Making a bootstrap see the offset charge of a loop of three Josephson junctions

Superconducting islands 1 and 2 and the ground, 0, are joined by the junctions 1–0, 1–2 (flux phase π) and 2–0 (area 0.5). A junction of the default area, 1, has capacitance C and Josephson energy 1, in units of e²/2C. A further capacitance C joins 1–0. H = 4(n − g)ᵀc⁻¹(n − g) + V, where c is the capacitance matrix in units of C, nⱼ = −i ∂/∂φⱼ counts Cooper pairs, with no cut-off, the offset charges are g = (0.4, 0), and
  V = −cos φ₁ − 0.5 cos φ₂ + cos(φ₁ − φ₂).
Bound the ground energy E₀.

Bounds, including those on the charging energy, ε and the shift, are rounded outwards (lower ones down, upper ones up). Gaps and percentages come from the printed numbers.

Here c = [3, −1; −1, 1.5], so the charging energy at g = 0 is (12n₁² + 16n₁n₂ + 24n₂²)/7. With the offsets it is (300n₁² + 400n₁n₂ + 600n₂² − 240n₁ − 160n₂ + 48)/175. With uⱼ = exp(iφⱼ), n − g has the same commutators as n, so squares alone can't prove more than the ground energy at g = 0. But charges are integers, which makes each of these products P nonnegative:
  n₁(n₁ − 1), n₂(n₂ − 1), (n₁ + n₂)(n₁ + n₂ − 1), (n₁ − n₂)(n₁ − n₂ − 1)

Subtracting
  0.9(n₁ + n₂)(n₁ + n₂ − 1)
leaves the charging energy (285n₁² + 170n₁n₂ + 885n₂² − 165n₁ − 5n₂ + 96)/350, which is at least 0.2044 for all real n. Its offset can only raise the energy, so E₀ ≥ 0.2044 + min ε, where ε is the local energy of any exp F under (57n₁² + 34n₁n₂ + 177n₂²)/70 + V. Take
  F = 0.58 cos φ₁ + 0.11 cos φ₂ − 0.26 cos(φ₁ − φ₂)
  ∂₁F = −0.58 sin φ₁ + 0.26 sin(φ₁ − φ₂)
  ∂₂F = −0.11 sin φ₂ − 0.26 sin(φ₁ − φ₂)
  ε = (−348365 − 647280 cos φ₁ − 189960 cos φ₂ + 191748 cos 2φ₁ + 21692 cos(φ₁ + φ₂) + 338308 cos(φ₁ − φ₂) + 21417 cos 2φ₂ − 120640 cos(2φ₁ − φ₂) − 91520 cos(φ₁ − 2φ₂) + 135200 cos(2φ₁ − 2φ₂))/1400000
A sum of squares proves ε ≥ −0.66, so E₀ ≥ −0.4556. On the charge states (−1, 0), (−1, 1), (0, 0), (1, −1), (1, 0),
  H = [3.36, −0.25, −0.5, 0, 0; −0.25, 628/175, 0.5, 0, 0; −0.5, 0.5, 48/175, 0.5, −0.5; 0, 0, 0.5, 468/175, −0.25; 0, 0, −0.5, −0.25, 108/175],
and the vector (0.13, −0.12, 1, −0.12, 0.57) gives E₀ ≤ −0.201.

Level L imposes ⟨O†O⟩ ≥ 0 on products of up to L of V's exponentials, or up to L − 1 and one charge, and ⟨O†PO⟩ ≥ 0 on products of up to L − 1. The duals are checked exactly. The gap is the distance to the best upper bound, relative to the shift E₀(g) − E₀(0) ≈ 0.133.

L | free moments | lower bound without P | with P | gap | seconds
1 | 20 | −0.55 | −0.453 | 1.6 | 0.03
2 | 98 | −0.3846 | −0.2507 | 0.038 | 0.4
3 | 248 | −0.37844 | −0.245702 | 6.9×10⁻⁴ | 9

A trial state with all |nⱼ| ≤ 15 gives E₀ ≤ −0.245610. At g = 0, the last bound without P and a similar trial state put E₀(0) in [−0.37844, −0.378228], so the shift lies in [0.132526, 0.132830]. At level 2 the heaviest term with P is about 0.74 O†PO, with P = (n₁ + n₂)(n₁ + n₂ − 1) and O ≈ 1 − 0.1u₁ − 0.1u₁⁻¹ − 0.1u₁u₂⁻¹, rounded to tenths and without any smaller terms.

kept at level 2 (selected cases) | lower bound | part of the full gain
no P | −0.3846 | 0%
only ⟨P⟩ ≥ 0 | −0.3191 | 48.9%
only single islands' P | −0.2773 | 80.1%
only P = n₁(n₁ − 1) | −0.2793 | 78.6%
only P = n₂(n₂ − 1) | −0.3846 | 0%
only P = (n₁ + n₂)(n₁ + n₂ − 1) | −0.2541 | 97.5%
everything | −0.2507 | 100%

The last optimum without P has ⟨n⟩ = g, and its least ⟨P⟩ is ⟨(n₁ + n₂)(n₁ + n₂ − 1)⟩ = −0.14, which no integer charge allows.

As the first offset varies:

g₁ | E₀, from level 2 and a trial state
0 | [−0.3846, −0.3782]
0.1 | [−0.3755, −0.3670]
0.2 | [−0.3453, −0.3353]
0.3 | [−0.2987, −0.2899]